Bounds on the energy as the distance changes

Example 1: BeGe⁺ at 2.23 Å (doublet), in cc-pVDZ

BeGe⁺, with its nuclei 2.23 Å apart along z. We keep 5 electrons in 26 localized ROHF/cc-pVDZ orbitals of the doublet, and freeze 30 core electrons. They are 2 filled, 1 half filled, 5 empty valence and 18 outer. We vary the distance, and find the orbitals anew at each point.

At each point H is the Hamiltonian in those orbitals, defined by its integrals rounded to doubles, and E₀ is its lowest doublet energy, in this finite basis and not the continuum. Energies are in millihartree, measured from −2089.62746 hartree. Hartree–Fock means the solution that our iterations reach, which need not be the lowest. Bounds are proved, rounding errors included, and other numbers are only computed. The bounds are rounded outwards, and the windows between them come from the printed numbers. A solve can stop short of its optimum, usually by under 0.1 millihartree, so two solves of the same program can differ slightly.

A lower bound L comes from a semidefinite program that writes H − L as a sum of squares, plus terms that vanish at this electron number and spin. The P, Q and G conditions supply the squares O†O in which O is a sum of terms a_p a_q (P), of terms a†_p a†_q (Q), or of terms a†_p a_q and a constant (G). The T2′ condition supplies (C + u)†(C + u) + (C + v)(C + v)†, whose three-body parts cancel. Here C is a sum of cubic terms a†_p a_q a_r, and u and v are sums of single annihilators. The T1 condition supplies C†C + CC† with C a sum of terms a_p a_q a_r. We take the state with S_z = S, and call cubic terms doublet or quartet as they change S_z by ½ or 3/2. The quartet part of T2′ has no u or v, so it is plain T2. The dual program minimizes the energy over one- and two-electron density matrices that give the vanishing terms a zero mean and no allowed square a negative one. No real state need have these relaxed density matrices. A square's mean is a quadratic form in its coefficients, so each condition says that this form's matrix has no negative eigenvalue. To write it, we normal-order the terms with respect to Hartree–Fock, and count distinct products of spin-orbital operators as orthonormal.

In the tables of lower bounds, each row adds its own conditions to P, Q and G. T2′ there means its doublet part. Some rows restrict the index triples pqr of C, but not u and v. Occupied means filled or half filled in Hartree–Fock, and outer orbitals are the empty ones beyond the valence shells. Before the bound comes the lowest eigenvalue of the added matrix at the relaxed density matrices of P, Q and G (in the last row, of T1 and the T2 quartet at those of T2′), in thousandths. A negative eigenvalue is a violation, and any above −0.05 is shown as 0. The charge is the net charge of Ge, from intrinsic atomic orbitals (built on a minimal ANO-RCC basis, with the valence p shell on Be), with each outer orbital counted on its own atom.

Upper bounds come from selected-CI trial states of up to about a million determinants. For each state we try two or more choices of orbitals and starting point, suggested by a rough solve with the whole T2′ doublet, and keep the most promising. The number in brackets after each upper bound is the state's second-order perturbation correction, which estimates how far the bound is from the truth, unless the search has missed a lower state. Where a second-order correction has too many terms to sum, we estimate it from a random sample of them. After the rough solve, each solve starts near the trial state's density matrices or from an earlier solution, so a relaxed value that hardly affects the lower bound can stay too close to the trial state's.

To gauge the correlation, we look at some of the strongest pair excitations, which move both electrons of a filled orbital i to an empty one a. Each couples to Hartree–Fock by K = (ia|ia) and lies Δ above it, so mixing in that one alone changes the energy by Δ/2 − √(Δ²/4 + K²). We also test some standard approximations, for the same H, against the bounds, and round them towards the bounds. The Hartree–Fock and coupled-cluster equations have several solutions, and we give the ones that our iterations reach. Our Hartree–Fock solution need not be the lowest, and the approximations' errors depend on it. A leading U means that the method starts from unrestricted Hartree–Fock. Such a method mixes spins, so it may describe a lower state of another spin. We seek an unrestricted Hartree–Fock solution from ten random starts, go on with the most promising, and give it wherever it converges to more than 0.1 below the restricted one. We discard a search that doesn't converge, even if it has already gone far lower.

At 1.96 Å.
Hartree–Fock gives 25.9, and unrestricted 18.5 with ⟨S²⟩ = 1.30.
Pair excitations: s(Ge) → py(Ge) has K = 73 and Δ = 501, which give −10.4; σ(Be–Ge) → σ*(Be–Ge) has K = 59 and Δ = 1204, which give −2.9.
Approximations: MP2 −45.9, CCSD −71.3, CCSD(T) −75.2, UMP2 −40.2, UCCSD −70.3, UCCSD(T) −74.7.
The trial state has the natural occupations 1.93, 1.83, 0.97, 0.08, 0.07, … and the charge 0.61, and gives E₀ ≤ −76.6 (0.00).
conditions | T2′ triples | lowest eigenvalue | E₀ ≥ | window | relaxed charge
P, Q and G alone | 0 | – | −93.9 | 17.3 | 0.63
T1 | – | −13.6 | −93.1 | 16.5 | 0.63
T2 quartet | – | −15.1 | −89.2 | 12.6 | 0.63
T2′ with no outer index | 512 | −23.7 | −91.7 | 15.1 | 0.62
T2′ in full | 17576 | −36.5 | −77.9 | 1.3 | 0.62
T2′, T1 and the T2 quartet | – | −0.2 | −77.9 | 1.3 | 0.62
Too high: MP2 by at least 30.7, CCSD by at least 5.3, CCSD(T) by at least 1.4, UMP2 by at least 36.4, UCCSD by at least 6.3 and UCCSD(T) by at least 1.9.

At 2.23 Å.
Hartree–Fock gives 0.0, and unrestricted −6.6 with ⟨S²⟩ = 1.21.
Pair excitations: s(Ge) → py(Ge) has K = 78 and Δ = 573, which give −10.4; σ(Be–Ge) → py(Be) has K = 51 and Δ = 594, which give −4.3.
Approximations: MP2 −73.0, CCSD −98.7, CCSD(T) −102.5, UMP2 −65.1, UCCSD −98.6, UCCSD(T) −102.4.
The trial state has the natural occupations 1.93, 1.83, 0.97, 0.10, 0.05, … and the charge 0.59, and gives E₀ ≤ −103.8 (0.00).
conditions | T2′ triples | lowest eigenvalue | E₀ ≥ | window | relaxed charge
P, Q and G alone | 0 | – | −120.8 | 17.0 | 0.61
T1 | – | −13.2 | −120.0 | 16.2 | 0.61
T2 quartet | – | −13.0 | −116.3 | 12.5 | 0.60
T2′ with no outer index | 512 | −21.7 | −118.5 | 14.7 | 0.60
T2′ in full | 17576 | −34.3 | −105.1 | 1.3 | 0.59
T2′, T1 and the T2 quartet | – | −0.2 | −105.0 | 1.2 | 0.59
Too high: MP2 by at least 30.8, CCSD by at least 5.1, CCSD(T) by at least 1.3, UMP2 by at least 38.7, UCCSD by at least 5.2 and UCCSD(T) by at least 1.4.

At 2.50 Å.
Hartree–Fock gives −3.7, and unrestricted −13.6 with ⟨S²⟩ = 1.26.
Pair excitations: s(Ge) → py(Ge) has K = 79 and Δ = 613, which give −10.0; σ(Be–Ge) → py(Be) has K = 56 and Δ = 485, which give −6.4.
Approximations: MP2 −75.0, CCSD −102.2, CCSD(T) −105.5, UMP2 −68.7, UCCSD −101.8, UCCSD(T) −105.2.
The trial state has the natural occupations 1.93, 1.82, 0.98, 0.11, 0.05, … and the charge 0.59, and gives E₀ ≤ −106.7 (0.00).
conditions | T2′ triples | lowest eigenvalue | E₀ ≥ | window | relaxed charge
P, Q and G alone | 0 | – | −123.3 | 16.6 | 0.60
T1 | – | −12.1 | −122.4 | 15.7 | 0.60
T2 quartet | – | −9.8 | −118.8 | 12.1 | 0.59
T2′ with no outer index | 512 | −21.5 | −120.8 | 14.1 | 0.59
T2′ in full | 17576 | −36.3 | −107.9 | 1.2 | 0.59
T2′, T1 and the T2 quartet | – | −0.2 | −107.8 | 1.1 | 0.59
Too high: MP2 by at least 31.7, CCSD by at least 4.5, CCSD(T) by at least 1.2, UMP2 by at least 38.0, UCCSD by at least 4.9 and UCCSD(T) by at least 1.5.

At 2.90 Å.
Hartree–Fock gives 3.1, and unrestricted −8.1 with ⟨S²⟩ = 1.27.
Pair excitations: s(Ge) → py(Ge) has K = 80 and Δ = 638, which give −9.9; σ(Be–Ge) → py(Be) has K = 60 and Δ = 400, which give −8.8.
Approximations: MP2 −64.9, CCSD −93.3, CCSD(T) −95.9, UMP2 −60.2, UCCSD −92.8, UCCSD(T) −95.6.
The trial state has the natural occupations 1.92, 1.81, 0.98, 0.12, 0.04, … and the charge 0.62, and gives E₀ ≤ −96.8 (0.00).
conditions | T2′ triples | lowest eigenvalue | E₀ ≥ | window | relaxed charge
P, Q and G alone | 0 | – | −112.8 | 16.0 | 0.62
T1 | – | −11.9 | −111.8 | 15.0 | 0.62
T2 quartet | – | −9.0 | −108.6 | 11.8 | 0.62
T2′ with no outer index | 512 | −24.6 | −109.9 | 13.1 | 0.61
T2′ in full | 17576 | −38.0 | −98.0 | 1.2 | 0.62
T2′, T1 and the T2 quartet | – | −1.0 | −97.9 | 1.1 | 0.62
Too high: MP2 by at least 31.9, CCSD by at least 3.5, CCSD(T) by at least 0.9, UMP2 by at least 36.6, UCCSD by at least 4.0 and UCCSD(T) by at least 1.2.

At 3.40 Å.
Hartree–Fock gives 15.2, and unrestricted 5.1 with ⟨S²⟩ = 1.25.
Pair excitations: σ(Be–Ge) → pz(Be) has K = 65 and Δ = 369, which give −11.1; σ(Be–Ge) → py(Be) has K = 63 and Δ = 352, which give −10.9.
Approximations: MP2 −49.6, CCSD −79.0, CCSD(T) −80.9, UMP2 −45.4, UCCSD −78.7, UCCSD(T) −80.7.
The trial state has the natural occupations 1.92, 1.82, 0.98, 0.10, 0.04, … and the charge 0.72, and gives E₀ ≤ −81.5 (−0.01).
conditions | T2′ triples | lowest eigenvalue | E₀ ≥ | window | relaxed charge
P, Q and G alone | 0 | – | −97.0 | 15.5 | 0.67
T1 | – | −13.7 | −95.8 | 14.3 | 0.68
T2 quartet | – | −13.8 | −92.8 | 11.3 | 0.68
T2′ with no outer index | 512 | −24.1 | −93.7 | 12.2 | 0.68
T2′ in full | 17576 | −39.1 | −82.6 | 1.1 | 0.71
T2′, T1 and the T2 quartet | – | −0.6 | −82.6 | 1.1 | 0.71
Too high: MP2 by at least 31.9, CCSD by at least 2.5, CCSD(T) by at least 0.6, UMP2 by at least 36.1, UCCSD by at least 2.8 and UCCSD(T) by at least 0.8.

At 4.00 Å.
Hartree–Fock gives 26.4, and unrestricted 19.3 with ⟨S²⟩ = 1.16.
Pair excitations: s(Be) → pz(Be) has K = 69 and Δ = 327, which give −14.0; s(Be) → py(Be) has K = 67 and Δ = 327, which give −13.2.
Approximations: MP2 −35.9, CCSD −66.7, CCSD(T) −67.9, UMP2 −31.6, UCCSD −66.6, UCCSD(T) −67.9.
The trial state has the natural occupations 1.92, 1.82, 0.99, 0.08, 0.04, … and the charge 0.84, and gives E₀ ≤ −68.3 (−0.01).
conditions | T2′ triples | lowest eigenvalue | E₀ ≥ | window | relaxed charge
P, Q and G alone | 0 | – | −84.8 | 16.5 | 0.73
T1 | – | −24.4 | −82.5 | 14.2 | 0.74
T2 quartet | – | −17.4 | −80.2 | 11.9 | 0.77
T2′ with no outer index | 512 | −27.5 | −81.4 | 13.1 | 0.74
T2′ in full | 17576 | −43.6 | −70.2 | 1.9 | 0.80
T2′, T1 and the T2 quartet | – | −7.4 | −69.9 | 1.6 | 0.81
Too high: MP2 by at least 32.4, CCSD by at least 1.6, CCSD(T) by at least 0.4, UMP2 by at least 36.7, UCCSD by at least 1.7 and UCCSD(T) by at least 0.4.

At 4.75 Å.
Hartree–Fock gives 34.2, and unrestricted 29.7 with ⟨S²⟩ = 0.99.
Pair excitations: s(Be) → pz(Be) has K = 71 and Δ = 307, which give −15.6; s(Be) → py(Be) has K = 70 and Δ = 313, which give −14.9.
Approximations: MP2 −26.5, CCSD −59.2, CCSD(T) −59.9, UMP2 −22.5, UCCSD −59.2, UCCSD(T) −59.9.
The trial state has the natural occupations 1.92, 1.82, 0.99, 0.06, 0.05, … and the charge 0.95, and gives E₀ ≤ −60.1 (0.00).
conditions | T2′ triples | lowest eigenvalue | E₀ ≥ | window | relaxed charge
P, Q and G alone | 0 | – | −80.0 | 19.9 | 0.73
T1 | – | −33.2 | −76.2 | 16.1 | 0.75
T2 quartet | – | −21.6 | −73.9 | 13.8 | 0.82
T2′ with no outer index | 512 | −36.1 | −76.4 | 16.3 | 0.75
T2′ in full | 17576 | −49.0 | −65.1 | 5.0 | 0.80
T2′, T1 and the T2 quartet | – | −20.8 | −62.5 | 2.4 | 0.88
Too high: MP2 by at least 33.6, CCSD by at least 0.9, CCSD(T) by at least 0.2, UMP2 by at least 37.6, UCCSD by at least 0.9 and UCCSD(T) by at least 0.2.

The best bounds put the energy relative to 2.23 Å in these intervals.
point | at least | at most
1.96 Å | 25.9 | 28.4
2.50 Å | −4.0 | −1.7
2.90 Å | 5.9 | 8.2
3.40 Å | 21.2 | 23.5
4.00 Å | 33.9 | 36.7
4.75 Å | 41.3 | 44.9
They prove that 2.50 Å is the lowest of these points.

Example 2: BGe at 1.79 Å (quartet), in aug-cc-pVDZ

The definitions and methods carry over from above, with every symbol now referring to this example.

BGe, with its nuclei 1.79 Å apart along z. We keep 7 electrons in 44 localized ROHF/aug-cc-pVDZ orbitals of the quartet, and freeze 30 core electrons. They are 2 filled, 3 half filled, 3 empty valence and 36 outer. We vary the distance, and find the orbitals anew at each point.

At each point H is the Hamiltonian in those orbitals, defined by its integrals rounded to doubles, and E₀ is its lowest quartet energy, in this finite basis and not the continuum. Energies are in millihartree, measured from −2099.88265 hartree.

The charge is the net charge of Ge, from intrinsic atomic orbitals (built on a minimal ANO-RCC basis), with each outer orbital counted on its own atom.

Our Hartree–Fock solution need not be the lowest, and the approximations' errors depend on it.

At 1.57 Å.
Hartree–Fock gives 79.3, and unrestricted 78.0 with ⟨S²⟩ = 3.76.
Pair excitations: sp(Ge) → πy*(B–Ge) has K = 49 and Δ = 883, which give −2.7; σ(B–Ge) → σ*(B–Ge) has K = 69 and Δ = 1911, which give −2.5.
Approximations: MP2 −17.9, CCSD −45.1, CCSD(T) −50.2, UMP2 −17.7, UCCSD −45.1, UCCSD(T) −50.2.
The trial state has the natural occupations 1.95, 1.89, 0.99, 0.98, 0.98, 0.05, 0.05, … and the charge 0.32, and gives E₀ ≤ −51.8 (−0.07).
conditions | T2′ triples | lowest eigenvalue | E₀ ≥ | window | relaxed charge
P, Q and G alone | 0 | – | −74.2 | 22.4 | 0.32
T1 | – | −8.6 | −72.6 | 20.8 | 0.32
T2 quartet | – | −7.4 | −67.6 | 15.8 | 0.32
T2′ with at least two indices occupied | 3050 | −20.8 | −66.0 | 14.2 | 0.32
T2′ with no outer index | 512 | −13.0 | −72.3 | 20.5 | 0.32
T2′ with at most one outer index | 7424 | −30.0 | −58.4 | 6.6 | 0.32
T2′ in full | 85184 | −36.0 | −53.0 | 1.2 | 0.32
T2′, T1 and the T2 quartet | – | 0 | −52.9 | 1.1 | 0.32
Too high: MP2 by at least 33.9, CCSD by at least 6.7, CCSD(T) by at least 1.6, UMP2 by at least 34.1, UCCSD by at least 6.7 and UCCSD(T) by at least 1.6.

At 1.79 Å.
Hartree–Fock gives 0.0, and unrestricted −1.4 with ⟨S²⟩ = 3.76.
Pair excitations: σ(B–Ge) → σ*(B–Ge) has K = 74 and Δ = 1584, which give −3.4; sp(Ge) → πy*(B–Ge) has K = 46 and Δ = 930, which give −2.3.
Approximations: MP2 −103.4, CCSD −131.3, CCSD(T) −137.6, UMP2 −103.1, UCCSD −131.3, UCCSD(T) −137.6.
The trial state has the natural occupations 1.95, 1.89, 1.00, 0.97, 0.97, 0.05, 0.05, … and the charge 0.24, and gives E₀ ≤ −139.5 (−0.10).
conditions | T2′ triples | lowest eigenvalue | E₀ ≥ | window | relaxed charge
P, Q and G alone | 0 | – | −161.7 | 22.2 | 0.24
T1 | – | −8.9 | −160.3 | 20.8 | 0.24
T2 quartet | – | −7.2 | −155.4 | 15.9 | 0.24
T2′ with at least two indices occupied | 3050 | −19.6 | −154.4 | 14.9 | 0.24
T2′ with no outer index | 512 | −14.8 | −160.0 | 20.5 | 0.24
T2′ with at most one outer index | 7424 | −30.7 | −146.3 | 6.8 | 0.24
T2′ in full | 85184 | −36.7 | −140.8 | 1.3 | 0.24
T2′, T1 and the T2 quartet | – | 0 | −140.8 | 1.3 | 0.24
Too high: MP2 by at least 36.1, CCSD by at least 8.2, CCSD(T) by at least 1.9, UMP2 by at least 36.4, UCCSD by at least 8.2 and UCCSD(T) by at least 1.9.

At 2.10 Å.
Hartree–Fock gives −4.6, and unrestricted −7.1 with ⟨S²⟩ = 3.76.
Pair excitations: σ(B–Ge) → σ*′(B–Ge) has K = 69 and Δ = 1211, which give −3.9; σ(B–Ge) → πx*(B–Ge) has K = 38 and Δ = 840, which give −1.7.
Approximations: MP2 −119.9, CCSD −148.3, CCSD(T) −156.5, UMP2 −118.7, UCCSD −148.5, UCCSD(T) −156.5.
The trial state has the natural occupations 1.94, 1.87, 1.00, 0.96, 0.96, 0.07, 0.07, … and the charge 0.14, and gives E₀ ≤ −158.9 (−0.15).
conditions | T2′ triples | lowest eigenvalue | E₀ ≥ | window | relaxed charge
P, Q and G alone | 0 | – | −181.9 | 23.0 | 0.14
T1 | – | −8.6 | −180.5 | 21.6 | 0.15
T2 quartet | – | −7.9 | −175.8 | 16.9 | 0.14
T2′ with at least two indices occupied | 3050 | −20.6 | −175.3 | 16.4 | 0.14
T2′ with no outer index | 512 | −17.7 | −180.1 | 21.2 | 0.14
T2′ with at most one outer index | 7424 | −33.9 | −166.2 | 7.3 | 0.14
T2′ in full | 85184 | −39.9 | −160.5 | 1.6 | 0.14
T2′, T1 and the T2 quartet | – | 0 | −160.5 | 1.6 | 0.14
Too high: MP2 by at least 39.0, CCSD by at least 10.6, CCSD(T) by at least 2.4, UMP2 by at least 40.2, UCCSD by at least 10.4 and UCCSD(T) by at least 2.4.

At 2.45 Å.
Hartree–Fock gives 22.4, and unrestricted 17.7 with ⟨S²⟩ = 3.77.
Pair excitations: σ(B–Ge) → πx*(B–Ge) has K = 73 and Δ = 637, which give −8.3; s(Ge) → σ*(B–Ge) has K = 49 and Δ = 1079, which give −2.2.
Approximations: MP2 −89.9, CCSD −125.7, CCSD(T) −134.3, UMP2 −87.9, UCCSD −126.0, UCCSD(T) −134.4.
The trial state has the natural occupations 1.93, 1.87, 0.98, 0.95, 0.95, 0.08, 0.08, … and the charge 0.05, and gives E₀ ≤ −137.4 (−0.13).
conditions | T2′ triples | lowest eigenvalue | E₀ ≥ | window | relaxed charge
P, Q and G alone | 0 | – | −160.7 | 23.3 | 0.06
T1 | – | −11.0 | −159.3 | 21.9 | 0.06
T2 quartet | – | −8.9 | −155.0 | 17.6 | 0.06
T2′ with at least two indices occupied | 3050 | −25.0 | −155.2 | 17.8 | 0.06
T2′ with no outer index | 512 | −21.0 | −158.7 | 21.3 | 0.06
T2′ with at most one outer index | 7424 | −38.9 | −145.2 | 7.8 | 0.05
T2′ in full | 85184 | −45.2 | −139.2 | 1.8 | 0.05
T2′, T1 and the T2 quartet | – | −0.1 | −139.2 | 1.8 | 0.05
Too high: MP2 by at least 47.5, CCSD by at least 11.7, CCSD(T) by at least 3.1, UMP2 by at least 49.5, UCCSD by at least 11.4 and UCCSD(T) by at least 3.0.

At 2.95 Å.
Hartree–Fock gives 47.7, and unrestricted 42.1 with ⟨S²⟩ = 3.77.
Pair excitations: s(B) → px(B) has K = 90 and Δ = 538, which give −14.7; s(Ge) → σ*(B–Ge) has K = 65 and Δ = 822, which give −5.1.
Approximations: MP2 −47.7, CCSD −90.0, CCSD(T) −96.7, UMP2 −46.9, UCCSD −89.9, UCCSD(T) −96.4.
The trial state has the natural occupations 1.93, 1.87, 0.93, 0.92, 0.92, 0.11, 0.11, … and the charge −0.02, and gives E₀ ≤ −102.1 (−0.15).
conditions | T2′ triples | lowest eigenvalue | E₀ ≥ | window | relaxed charge
P, Q and G alone | 0 | – | −124.2 | 22.1 | −0.01
T1 | – | −20.5 | −122.6 | 20.5 | 0.00
T2 quartet | – | −16.8 | −119.4 | 17.3 | −0.01
T2′ with at least two indices occupied | 3050 | −25.0 | −120.8 | 18.7 | 0.00
T2′ with no outer index | 512 | −24.3 | −122.2 | 20.1 | 0.00
T2′ with at most one outer index | 7424 | −38.7 | −110.4 | 8.3 | −0.02
T2′ in full | 85184 | −46.3 | −104.1 | 2.0 | −0.02
T2′, T1 and the T2 quartet | – | −0.1 | −104.1 | 2.0 | −0.02
Too high: MP2 by at least 54.4, CCSD by at least 12.1, CCSD(T) by at least 5.4, UMP2 by at least 55.2, UCCSD by at least 12.2 and UCCSD(T) by at least 5.7.

At 3.50 Å.
Hartree–Fock gives 58.8, and unrestricted 52.6 with ⟨S²⟩ = 3.77.
Pair excitations: s(B) → py(B) has K = 94 and Δ = 512, which give −16.7; s(Ge) → pz(Ge) has K = 75 and Δ = 702, which give −7.9.
Approximations: MP2 −29.9, CCSD −69.3, CCSD(T) −72.7, UMP2 −29.7, UCCSD −69.3, UCCSD(T) −72.5.
The trial state has the natural occupations 1.92, 1.87, 0.87, 0.87, 0.83, 0.20, 0.16, … and the charge −0.03, and gives E₀ ≤ −78.5 (−0.12).
conditions | T2′ triples | lowest eigenvalue | E₀ ≥ | window | relaxed charge
P, Q and G alone | 0 | – | −97.9 | 19.4 | −0.03
T1 | – | −21.4 | −96.5 | 18.0 | −0.03
T2 quartet | – | −12.1 | −94.0 | 15.5 | −0.03
T2′ with at least two indices occupied | 3050 | −20.7 | −96.2 | 17.7 | −0.03
T2′ with no outer index | 512 | −26.3 | −96.6 | 18.1 | −0.03
T2′ with at most one outer index | 7424 | −35.4 | −86.2 | 7.7 | −0.04
T2′ in full | 85184 | −38.2 | −80.4 | 1.9 | −0.04
T2′, T1 and the T2 quartet | – | −0.4 | −80.2 | 1.7 | −0.04
Too high: MP2 by at least 48.6, CCSD by at least 9.2, CCSD(T) by at least 5.8, UMP2 by at least 48.8, UCCSD by at least 9.2 and UCCSD(T) by at least 6.0.

At 4.30 Å.
Hartree–Fock gives 64.1, and unrestricted 57.4 with ⟨S²⟩ = 3.77.
Pair excitations: s(B) → px(B) has K = 94 and Δ = 505, which give −16.9; s(Ge) → pz(Ge) has K = 79 and Δ = 648, which give −9.5.
Approximations: MP2 −22.0, CCSD −60.9, CCSD(T) −63.1, UMP2 −22.1, UCCSD −61.1, UCCSD(T) −63.1.
The trial state has the natural occupations 1.92, 1.87, 0.83, 0.83, 0.71, 0.32, 0.20, … and the charge −0.01, and gives E₀ ≤ −65.4 (−0.05).
conditions | T2′ triples | lowest eigenvalue | E₀ ≥ | window | relaxed charge
P, Q and G alone | 0 | – | −81.7 | 16.3 | −0.05
T1 | – | −11.7 | −80.5 | 15.1 | −0.04
T2 quartet | – | −9.9 | −78.4 | 13.0 | −0.05
T2′ with at least two indices occupied | 3050 | −15.3 | −81.0 | 15.6 | −0.05
T2′ with no outer index | 512 | −22.5 | −81.1 | 15.7 | −0.05
T2′ with at most one outer index | 7424 | −29.4 | −72.1 | 6.7 | −0.06
T2′ in full | 85184 | −34.0 | −67.1 | 1.7 | −0.05
T2′, T1 and the T2 quartet | – | −1.2 | −66.9 | 1.5 | −0.03
Too high: MP2 by at least 43.4, CCSD by at least 4.5, CCSD(T) by at least 2.3, UMP2 by at least 43.3, UCCSD by at least 4.3 and UCCSD(T) by at least 2.3.

The best bounds put the energy relative to 1.79 Å in these intervals.
point | at least | at most
1.57 Å | 86.6 | 89.0
2.10 Å | −21.0 | −18.1
2.45 Å | 0.3 | 3.4
2.95 Å | 35.4 | 38.7
3.50 Å | 59.3 | 62.3
4.30 Å | 72.6 | 75.4
They prove that 2.10 Å is the lowest of these points.